Three-index conditions on a few orbitals: CPO, (9e, 7o)

The model geometry is Cs, with these bond lengths in Å: C–P 1.65; P–O 1.49. Angle: O–P–C 153°. H is the Coulomb Hamiltonian of 9 electrons in the 7 natural orbitals of a ²A′ CASSCF/cc-pVDZ solution, with 10 inner orbitals (9 a′, 1 a″) kept full. This finite model is defined by its integrals in double precision, and its lower bounds say nothing about the continuum.

Orbitals (Cs labels; main atomic weights):
1 (a″): π(P–O); O 2p 70%, P 3p 28%
2 (a′): in-plane π(P–O); O 2p 64%, P 3p 26%
3 (a″): mixed π; C 2p 55%, P 3p 25%
4 (a′): nonbonding; C 2s 32%, C 2p 31%, P 3s 15%
5 (a′): mixed; C 2p 70%, P 3p 14%
6 (a′): in-plane π*(C–P, P–O); C 2p 46%, P 3p 23%
7 (a″): π*(C–P, P–O); P 3p 46%, C 2p 42%

The determinant Φ with occupations |2222100⟩ and unpaired spins up lies at −453.2323 hartree. E is H's lowest doublet eigenvalue, in millihartree (mEh) from there, and −E will be called the correlation energy. On which orbitals must T1 and T2′ be imposed to mend the DQG lower bound?

Energy bounds are rounded outwards (lower ones down, upper ones up). The gaps and percentages that follow come from the printed numbers.

⟨H⟩ is linear in the one- and two-electron density matrices (the moments), so its minimum under conditions that every state obeys is a lower bound, here certified in interval arithmetic. The minimizing moments are called the optimum. With annihilators a, occupations n = a†a and their total N, ⟨B†B⟩ ≥ 0 for any linear combination B of monomials aa (D), a†a† (Q) or a†a (G). For aaa (T1) or a†aa (T2), the three-electron terms cancel in ⟨B†B + BB†⟩ ≥ 0. T2′ is ⟨B†B + CC†⟩ ≥ 0, where C is of type a†aa and B adds single annihilators to it. With S_z = S = 1/2, the sum rules are ⟨X(N↑ − 5)⟩ = ⟨X(N↓ − 4)⟩ = ⟨XS₊⟩ = 0 for X = 1 or a†a.

Full CI (248 ²A′ functions) gives a state Ψ with the leading weights |2222100⟩ 0.877, |2211111⟩ 0.024, |2220120⟩ 0.024, |2202102⟩ 0.020, |1122111⟩ 0.0060, |2211201⟩ 0.0049 and occupations 1.984, 1.972, 1.907, 1.894, 1.004, 0.125, 0.114. Another doublet lies only about 21 mEh higher, so an optimum may resemble a mixture of states more than Ψ. Ψ proves E ≤ −102.024 and is numerically exact, so a lower bound's gap to that is its own slack. DQG gives E ≥ −114.59 in 0.5 s, a gap of 12.566 mEh, or 12% of the correlation energy.

Restricted to k orbitals, T1 and T2′ are matrices with one row for each operator, or C(2k,3) + 2k C(2k,2) + 2k rows. The DQG optimum, with (uncertified) occupations 1.969, 1.961, 1.827, 1.874, 1.082, 0.155, 0.132, violates them by over 10⁻⁵ on 2 of the 21 pairs, 19 of the 35 triples and 34 of the 35 quadruples of orbitals. An eigenvalue is the least value of a condition's mean square over B with coefficients of norm 1. Each line below adds the conditions on one of the most violated sets to DQG, or on all sets of a size at once, as separate matrices.
orbitals | rows | lowest eigenvalue | E ≥ | DQG gap closed
{4,7} | 32 | −0.0081 | −114.47 | 1.0%
{3,7} | 32 | −0.0036 | −114.57 | 0.2%
{4,5,7} | 116 | −0.012 | −114.39 | 1.6%
{3,4,7} | 116 | −0.012 | −114.26 | 2.6%
{1,4,7} | 116 | −0.011 | −114.40 | 1.5%
{3,4,6,7} | 288 | −0.019 | −113.26 | 11%
{3,5,6,7} | 288 | −0.017 | −113.94 | 5.2%
{3,4,5,7} | 288 | −0.016 | −113.97 | 4.9%
{1,4,5,7} | 288 | −0.015 | −114.28 | 2.5%
all pairs | 672 | – | −114.44 | 1.2%
all triples | 4060 | – | −113.72 | 6.9%

Now grow the best of those quadruples, 3 [mixed π], 4 [nonbonding], 6 [in-plane π*(C–P, P–O)] and 7 [π*(C–P, P–O)], by adding each time the orbital that exposes the lowest eigenvalue. The DQG optimum violates T1 on the set. Take B₁ = a₆↓a₃↓a₃↑ and B₂ = a₇↑a₄↓a₃↓ (braces are anticommutators).
rounded mean of | Ψ | DQG
{B₁†, B₁} = n₃↑n₃↓n₆↓ + (1−n₃↑)(1−n₃↓)(1−n₆↓) = 1 − n₃↑ − n₃↓ − n₆↓ + n₃↑n₃↓ + n₃↑n₆↓ + n₃↓n₆↓ | 0.060 | 0.074
{B₂†, B₂} = n₃↓n₄↓n₇↑ + (1−n₃↓)(1−n₄↓)(1−n₇↑) | 0.017 | −0.001
{B₁†, B₂} = −[n₃↓ + (1−n₃↓)]a†₃↑a†₆↓a₇↑a₄↓ = −a†₃↑a†₆↓a₇↑a₄↓ | −0.018 | −0.024
The last column's −0.001 for B₂ is already impossible, and the cross term makes it worse. For B = B₁ + 2B₂, ⟨B†B + BB†⟩ = 0.074 − 4×0.001 − 4×0.024 = −0.026, against 0.056 in Ψ.
The DQG optimum violates T2′ on the set. For B = a†₆↑a₇↓a₃↓, {B†, B} = n₃↓(1−n₆↑)n₇↓ + (1−n₃↓)n₆↑(1−n₇↓) = n₆↑ − n₃↓n₆↑ + n₃↓n₇↓ − n₆↑n₇↓ has the mean 0.009 in Ψ, but −0.008 in that optimum. With 288 rows on {3,4,6,7} (0.6 s), E ≥ −113.26: 11% of the DQG gap is closed.

Adding orbital 1, 2 or 5 would expose an eigenvalue of −0.0084, −0.0095 or −0.021, so 5 [mixed] is next. The previous optimum violates T1 on the enlarged set. Take B₁ = a₇↓a₆↓a₅↓ and B₂ = a₅↓a₄↓a₃↓.
rounded mean of | Ψ | optimum
{B₁†, B₁} = n₅↓n₆↓n₇↓ + (1−n₅↓)(1−n₆↓)(1−n₇↓) = 1 − n₅↓ − n₆↓ − n₇↓ + n₅↓n₆↓ + n₅↓n₇↓ + n₆↓n₇↓ | 0.8837 | 0.8453
{B₂†, B₂} = n₃↓n₄↓n₅↓ + (1−n₃↓)(1−n₄↓)(1−n₅↓) | 0.0099 | 0.0015
{B₁†, B₂} = [n₅↓ + (1−n₅↓)]a†₆↓a†₇↓a₄↓a₃↓ = a†₆↓a†₇↓a₄↓a₃↓ | −0.0502 | −0.0537
In the last column the cross term's size exceeds the Cauchy–Schwarz limit √(0.8453×0.0015) = 0.0356. For B = B₁ + 11B₂, ⟨B†B + BB†⟩ = 0.8453 + 121×0.0015 − 22×0.0537 = −0.1546, against 0.9772 in Ψ.
The previous optimum violates T2′ on the enlarged set. Take B₁ = a†₄↓a₇↑a₃↑ and B₂ = a†₅↓a₇↑a₃↑.
rounded mean of | Ψ | optimum
{B₁†, B₁} = n₃↑(1−n₄↓)n₇↑ + (1−n₃↑)n₄↓(1−n₇↑) = n₄↓ − n₃↑n₄↓ + n₃↑n₇↑ − n₄↓n₇↑ | 0.0048 | 0.0112
{B₂†, B₂} = n₃↑(1−n₅↓)n₇↑ + (1−n₃↑)n₅↓(1−n₇↑) | 0.0125 | 0.0036
{B₁†, B₂} = −[n₃↑n₇↑ − (1−n₃↑)(1−n₇↑)]a†₅↓a₄↓ = (1 − n₃↑ − n₇↑)a†₅↓a₄↓ | 0.0008 | 0.0091
In the last column the cross term's size exceeds the Cauchy–Schwarz limit √(0.0112×0.0036) = 0.0063. For B = B₁ − B₂, ⟨B†B + BB†⟩ = 0.0112 + 0.0036 − 2×0.0091 = −0.0034, against 0.0157 in Ψ. With 580 rows on {3,4,5,6,7} (0.9 s), E ≥ −111.21: 27% of the DQG gap is closed.

Adding orbital 1 or 2 would expose an eigenvalue of −0.012 or −0.012, so 1 [π(P–O)] is next. The previous optimum violates T1 on the enlarged set. Take B₁ = a₄↓a₄↑a₁↓, B₂ = a₃↓a₃↑a₁↓ and B₃ = a₇↓a₇↑a₁↓.
rounded mean of | Ψ | optimum
{B₁†, B₁} = n₁↓n₄↑n₄↓ + (1−n₁↓)(1−n₄↑)(1−n₄↓) = 1 − n₁↓ − n₄↑ − n₄↓ + n₁↓n₄↑ + n₁↓n₄↓ + n₄↑n₄↓ | 0.9213 | 0.9150
{B₂†, B₂} = n₁↓n₃↑n₃↓ + (1−n₁↓)(1−n₃↑)(1−n₃↓) | 0.9248 | 0.8810
{B₃†, B₃} = n₁↓n₇↑n₇↓ + (1−n₁↓)(1−n₇↑)(1−n₇↓) | 0.0283 | 0.0272
{B₁†, B₂} = [n₁↓ + (1−n₁↓)]a†₄↑a†₄↓a₃↓a₃↑ = a†₄↑a†₄↓a₃↓a₃↑ | 0.0113 | 0.0123
{B₁†, B₃} = [n₁↓ + (1−n₁↓)]a†₄↑a†₄↓a₇↓a₇↑ = a†₄↑a†₄↓a₇↓a₇↑ | −0.0504 | −0.0589
{B₂†, B₃} = [n₁↓ + (1−n₁↓)]a†₃↑a†₃↓a₇↓a₇↑ = a†₃↑a†₃↓a₇↓a₇↑ | −0.1447 | −0.1490
For B = B₁ + 2B₂ + 12B₃, the last column gives ⟨B†B + BB†⟩ = 0.9150 + 4×0.8810 + 144×0.0272 + 4×0.0123 − 24×0.0589 − 48×0.1490 = −0.1606, against 0.5857 in Ψ.
The previous optimum violates T2′ on the enlarged set. Take B₁ = a†₇↑a₄↓a₁↓, B₂ = a†₆↑a₃↓a₁↓ and B₃ = a†₄↑a₇↓a₁↓.
rounded mean of | Ψ | optimum
{B₁†, B₁} = n₁↓n₄↓(1−n₇↑) + (1−n₁↓)(1−n₄↓)n₇↑ = n₇↑ + n₁↓n₄↓ − n₁↓n₇↑ − n₄↓n₇↑ | 0.8987 | 0.8923
{B₂†, B₂} = n₁↓n₃↓(1−n₆↑) + (1−n₁↓)(1−n₃↓)n₆↑ | 0.8962 | 0.8514
{B₃†, B₃} = n₁↓(1−n₄↑)n₇↓ + (1−n₁↓)n₄↑(1−n₇↓) | 0.0145 | 0.0122
{B₁†, B₂} = −[n₁↓ + (1−n₁↓)]a†₄↓a†₆↑a₇↑a₃↓ = −a†₄↓a†₆↑a₇↑a₃↓ | −0.0064 | −0.0069
{B₁†, B₃} = −[n₁↓ + (1−n₁↓)]a†₄↑a†₄↓a₇↓a₇↑ = −a†₄↑a†₄↓a₇↓a₇↑ | 0.0504 | 0.0589
{B₂†, B₃} = [n₁↓ + (1−n₁↓)]a†₃↓a†₄↑a₇↓a₆↑ = a†₃↓a†₄↑a₇↓a₆↑ | −0.0913 | −0.0959
For B = B₁ − 2B₂ − 14B₃, the last column gives ⟨B†B + BB†⟩ = 0.8923 + 4×0.8514 + 196×0.0122 + 4×0.0069 − 28×0.0589 − 56×0.0959 = −0.3029, against 0.8271 in Ψ. With 1,024 rows on {1,3,4,5,6,7} (2.1 s), E ≥ −108.52: 48% of the DQG gap is closed.

Orbital 2 [in-plane π(P–O)] comes last. With 1,652 rows on {1,2,3,4,5,6,7} (5.8 s), E ≥ −103.166: 91% of the DQG gap is closed, and 1.142 mEh (1.1% of the correlation energy) is left.

So 6 of the 7 orbitals, with 62% of the rows, bring 53% of what all 7 gain.